Casimir bounds for a Heisenberg magnet on an infinite decorated chain of five sites per cell

Site i has spin sᵢ and spin vector Sᵢ (ħ = 1). H is the sum of h over all shifts of the site numbers by multiples of 5. Enclose the ground-state energy per cell, e₀, for
  (a) h = S₁·S₃ + S₁·S₄ + S₂·S₃ + S₂·S₇ + S₃·S₅ + S₃·S₆ + S₄·S₆ + S₅·S₇, with spin 1/2 on sites 1, 2, 3 and 5; 5/2 on site 4
  (b) h = S₁·S₃ + 2S₁·S₄ + 3S₂·S₃ + S₂·S₇ + S₃·S₅ + 3S₃·S₆ + S₄·S₆ + S₅·S₇, with spin 5/2 on sites 1 and 4; 1/2 on sites 2, 3 and 5
  (c) h = S₁·S₃ + S₁·S₄ + S₂·S₃ + S₂·S₇ + S₃·S₅ + S₃·S₆ + S₄·S₆ + S₅·S₇, with spin 5/2 on sites 1, 3, 4 and 5; 1/2 on site 2

Bounds are rounded outwards (lower ones down, upper ones up). Percentages come from the rounded numbers as printed.

(a) Giving each term its own lowest eigenvalue, e₀ ≥ −8. Larger blocks can do better, and the addition of angular momenta solves some of them. Translates of a term count as the same term.

If the spins of two groups of sites add up to p ≥ q, the scalar product of their spin vectors is at least −q(p + 1). Allowing stars (a site with some of its neighbours), write h as the sum of the left sides in
  S₆·(S₃ + S₄ + S₈ + S₉) ≥ −(1/2)·7 = −7/2
  (1/2)S₇·(S₂ + S₅ + S₈ + S₁₂) ≥ −(1/2)·(1/2)·3 = −3/4
  (1/2)S₃·(S₂ + S₅) ≥ −(1/2)·(1/2)·2 = −1/2
  (1/2)S₅·(S₃ + S₇) ≥ −1/2
The shared terms add up: (1/2)·2 = 1 for S₂·S₇; 1/2 + 1/2 = 1 for S₅·S₇, S₂·S₃, S₃·S₅. So e₀ ≥ −21/4 = −5.25. Allowing bipartite blocks (two groups with every bond between them) gains nothing.

For an upper bound, take the state, repeated every ten sites, with
  S₂ + S₅ (spin 1) and S₃ + S₇ (spin 1) coupled to spin 0, with scalar product −2
  S₉ + S₁₄ (spin 5) and S₁₁ coupled to spin 9/2 up, with scalar product −3 and ⟨S₉ᶻ⟩ = ⟨S₁₄ᶻ⟩ = 27/11, ⟨S₁₁ᶻ⟩ = −9/22
  the singlet S₈·S₁₀ = −3/4
  S₆ᶻ = −1/2
In a group of sites at its largest spin p, Sᵢ acts as sᵢ/p times the group's spin, and an inner bond gives sᵢsⱼ. The moments follow from a rule: if spins p and q are coupled to total spin S with Sᶻ = S, the first has the mean z component [S(S+1) + p(p+1) − q(q+1)]/(2S + 2). A bond between separate factors of the state gives ⟨Sᵢᶻ⟩⟨Sⱼᶻ⟩. Two cells give e₀ ≤ [−3/2 − 1/2 − 1/2 − 1/2 + (27/11)·(−1/2) − 1/2 + (−1/2)·(27/11) − 3/4 − 3/2]/2 = −361/88 ≤ −4.1022.

Hence −5.25 ≤ e₀ ≤ −4.1022, a gap of 28% of the trial energy's depth below the spectrum's mean (at 0).

(b) Term by term, e₀ ≥ −151/4.

Allowing stars, write h as the sum of the left sides in
  S₂·S₃ ≥ −(1/2)·(3/2) = −3/4
  S₆·(S₃ + S₉) ≥ −(5/2)·4 = −10
  S₆·(S₃ + S₄ + S₈ + S₉) ≥ −(5/2)·7 = −35/2
  (1/2)S₇·(S₅ + S₈) ≥ −1/2
  (1/2)S₇·(S₂ + S₅ + S₈ + S₁₂) ≥ −3/4
  S₃·(S₂ + S₅ + S₆) ≥ −(1/2)·(9/2) = −9/4
Here 1 + 1/2 + 1/2 + 1 = 3 for S₂·S₃; 1 + 1 + 1 = 3 for S₃·S₆; 1 + 1 = 2 for S₁·S₄; 1/2 + 1/2 = 1 for S₅·S₇; (1/2)·2 = 1 for S₂·S₇. So e₀ ≥ −127/4 = −31.75. Allowing bipartite blocks gains nothing.

For an upper bound, take the state, repeated every ten sites, with
  S₈ + S₉ (spin 3) and S₆ + S₇ + S₁₁ (spin 11/2) coupled to spin 5/2 down, with scalar product −39/2 and ⟨S₆ᶻ⟩ = ⟨S₁₁ᶻ⟩ = −325/154, ⟨S₇ᶻ⟩ = −65/154, ⟨S₈ᶻ⟩ = 5/14, ⟨S₉ᶻ⟩ = 25/14
  the singlet S₁₀·S₁₂ = −3/4
  S₃ᶻ = 1/2, S₄ᶻ = 5/2, S₅ᶻ = −1/2
Two cells give e₀ ≤ [(−325/154)·(1/2) + 2·(−325/154)·(5/2) + (1/2)·(−1/2) + 3·(1/2)·(−325/154) + (5/2)·(−325/154) + (−1/2)·(−65/154) − 65/44 + 2·(−325/44) + 3·(−13/44) + 3·(−65/44) − 325/44 − 3/4]/2 = −1917/77 ≤ −24.8961.

Hence −31.75 ≤ e₀ ≤ −24.8961, a gap of 28% of the trial energy's depth below the spectrum's mean (at 0).

(c) Term by term, e₀ ≥ −48.

Allowing stars, write h as the sum of the left sides in
  S₆·(S₃ + S₄ + S₈ + S₉) ≥ −(5/2)·11 = −55/2
  (1/2)S₇·(S₂ + S₅ + S₈ + S₁₂) ≥ −(1/2)·(1/2)·7 = −7/4
  (1/2)S₃·(S₂ + S₅) ≥ −(1/2)·(5/2)·4 = −5
  (1/2)S₅·(S₃ + S₇) ≥ −5
Here (1/2)·2 = 1 for S₂·S₇; 1/2 + 1/2 = 1 for S₅·S₇, S₂·S₃, S₃·S₅. So e₀ ≥ −157/4 = −39.25. Allowing bipartite blocks gains nothing.

For an upper bound, take the state, repeated every ten sites, with
  S₁₀ + S₁₇ (spin 3) and S₁₂ coupled to spin 5/2 down, with scalar product −2 and ⟨S₁₀ᶻ⟩ = −50/21, ⟨S₁₂ᶻ⟩ = 5/14, ⟨S₁₇ᶻ⟩ = −10/21
  S₁ᶻ = S₅ᶻ = S₆ᶻ = −5/2, S₃ᶻ = S₄ᶻ = S₈ᶻ = S₉ᶻ = 5/2
Two cells give e₀ ≤ [(−5/2)·(5/2) + (−5/2)·(5/2) + (5/14)·(5/2) − 1/3 + (5/2)·(−5/2) + (5/2)·(−5/2) + (5/2)·(−5/2) + (−5/2)·(−10/21) + (−5/2)·(5/2) + (−5/2)·(5/2) + (−10/21)·(5/2) + (−10/21)·(5/14) + (5/2)·(−50/21) + (5/2)·(−5/2) + (5/2)·(−5/2) − 5/3]/2 = −6221/196 ≤ −31.7397.

Hence −39.25 ≤ e₀ ≤ −31.7397, a gap of 24% of the trial energy's depth below the spectrum's mean (at 0).